Klein–Gordon levels of a spinless particle in the Tietz potential, from both sides

In the continuum in two dimensions (ħ = c = 1, unit mass), (E − V)²ψ = (1 − ∇²)ψ with V = −0.45/(r(1 + 0.02r)²). The less singular solution is taken at r = 0. Bound the lowest positive E for |m| = 1 and |m| = 2. Errors are relative to the binding energy 1 − E.

Bounds are rounded outwards (lower ones down, upper ones up). Errors come from the printed numbers.

In each sector, and for any φ(r), completing a square gives 1 − ∇² ≥ M = 1 + φ′ + (2|m| + 1)φ/r − φ². A solution needs (E − V)² ≥ M somewhere, and V ≤ 0, so E ≥ inf L with L = V + √M. From above, a trial energy E < 1 is at or above the level once ⟨(E − V)²⟩ ≥ 1 + ⟨p²⟩ in some state, so any reduced radial function u gives E ≤ ⟨V⟩ + √(1 + ⟨p²⟩ − ⟨V²⟩ + ⟨V⟩²). From a simple start, and with coefficients from convex optimization, each step adds the term that does best and can be rounded and proved in interval arithmetic, with near ties going to the shorter formula. A few of the others, picked by rank, are compared with it, using unrounded and uncertified optima. The tables give L at a few radii, the lower bound's error, and the time to round and prove it. Errors are measured from the middle of a validated node count's interval.

Take |m| = 1. As V ≥ −0.45/r, N = ½ + √(1 − 0.2025) ≈ 1.39303 gives E ≥ N/√(N² + 0.2025) ≥ 0.9515 (46%).
1. With φ = 0.24/r + 0.27, M = 0.4224/r² + 0.6804/r + 0.9271 and L ≥ 0.9621, tightest at r ≈ 2.7.
2. Adding r/(20 + r) removes 93% of the error. That gain would be 96% as large with e^(−0.05r) and 47% with e^(−0.5r). With φ = 0.107/r + 0.311 − 0.055r/(20 + r), M = 0.202551/r² + 0.866446/r + 0.903279 − 0.20823/(20 + r) + 0.03421r/(20 + r) + 0.055r/(20 + r)² − 0.003025r²/(20 + r)² and L ≥ 0.9665, tightest at r ≈ 4.2.
3. Adding e^(−0.1r) removes 98% of the error. That gain would be 99% as large with r e^(−0.05r) and 59% with r/(1 + r). With φ = 0.10698/r + 0.337 − 0.0919r/(20 + r) − 0.03017e^(−0.1r), φ′ + 3φ/r = 0.21396/r² + 1.011/r − 0.0919(80 + 3r)/(20 + r)² + 0.003017(r − 30)e^(−0.1r)/r and L ≥ 0.9668341, tightest at r ≈ 3.0 and 9.5.
4. Adding r e^(−0.2r) removes 97% of the error. That gain would be 97% as large with 1/(10 + r) and 66% with r/(1 + r²). With φ = 0.106972/r + 0.32503 − 0.06966r/(20 + r) − 0.0185196e^(−0.1r) + 0.0002415r e^(−0.2r), φ′ + 3φ/r = 0.213944/r² + 0.97509/r − 0.06966(80 + 3r)/(20 + r)² + 0.00185196(r − 30)e^(−0.1r)/r + 0.0000483(20 − r)e^(−0.2r) and L ≥ 0.96684225, tightest at r ≈ 3.3 and 8.5.
A node count gives 0.966842520 < E < 0.966842521.
step | L(1) | L(3) | L(5.6) | L(9.5) | L(20) | error | time
1 | 0.9922 | 0.9623 | 0.9656 | 0.9682 | 0.9694 | 14% | 50 ms
2 | 0.96894 | 0.96662 | 0.96658 | 0.96704 | 0.96777 | 1.0% | 0.1 s
3 | 0.9669387 | 0.9668343 | 0.9668398 | 0.9668342 | 0.966984 | 0.025% | 0.3 s
4 | 0.96684229 | 0.96684227 | 0.96684230 | 0.96684229 | 0.9668574 | 0.00082% | 0.5 s
u = r^(3/2) e^(−0.32r) has ⟨p²⟩ = 64/625 = 0.1024, ⟨V⟩ ≈ −0.080803 and ⟨V²⟩ ≈ 0.011018, so the root is about 1.047813 and E ≤ 0.96701 (0.51%). u = r^1.38 e^(−0.296r) has ⟨p²⟩ ≈ 0.10389249, ⟨V⟩ ≈ −0.08135721 and ⟨V²⟩ ≈ 0.01178372, so the root is about 1.04820216 and E ≤ 0.9668450 (0.0075%). The Schrödinger level, near 0.97000 with its rest mass, is too high by about 9.5%.

Take |m| = 2. As V ≥ −0.45/r, N = ½ + √(4 − 0.2025) ≈ 2.44872 gives E ≥ N/√(N² + 0.2025) ≥ 0.9835 (254%).
1. With φ = 0.8/r + 0.11, M = 2.56/r² + 0.374/r + 0.9879 and L ≥ 0.99381, tightest at r ≈ 11 and ∞.
2. Adding 1/(50 + r) removes 99.6% of the error. That gain would be 98% as large with e^(−0.02r). With φ = 0.06/r + 0.0837 + 4.703/(50 + r), M = 0.2364/r² + 0.408456/r + 0.99299431 + 22.95064/(r(50 + r)) − 0.7872822/(50 + r) − 26.821209/(50 + r)² and L ≥ 0.9953369, tightest at r ≈ 8.7 and 23.
3. Adding e^(−0.05r) removes 97% of the error. That gain would be 90% as large with r/√(400 + r²). With φ = 0.052/r + 0.09083 + 4.0249/(50 + r) + 0.0080485e^(−0.05r), φ′ + 5φ/r = 0.208/r² + 0.45415/r + 8.0498(125 + 2r)/(r(50 + r)²) + 0.000402425(100/r − 1)e^(−0.05r) and L ≥ 0.99534259, tightest at r ≈ 6.9, 19 and 45.
A node count gives 0.995342779 < E < 0.995342780.
step | L(5) | L(11) | L(18) | L(28) | L(50) | error | time
1 | 1.00502 | 0.99382 | 0.99474 | 0.99565 | 0.99595 | 33% | 40 ms
2 | 0.9953944 | 0.9953391 | 0.9953385 | 0.9953393 | 0.9953938 | 0.13% | 0.1 s
3 | 0.99534392 | 0.99534282 | 0.99534261 | 0.99534276 | 0.99534270 | 0.0041% | 0.2 s
u = r^(5/2) e^(−0.16r) has ⟨p²⟩ = 16/625 = 0.0256, ⟨V⟩ ≈ −0.0172500 and ⟨V²⟩ ≈ 0.0004635, so the root is about 1.0126372 and E ≤ 0.995388 (0.97%). u = r^2.25 e^(−0.14r) has ⟨p²⟩ ≈ 0.02426667, ⟨V⟩ ≈ −0.01662200 and ⟨V²⟩ ≈ 0.00045546, so the root is about 1.01197209 and E ≤ 0.9953501 (0.16%).

Without the node counts, the best bounds above put the step from one of these levels to the next between 0.028497 and 0.028508.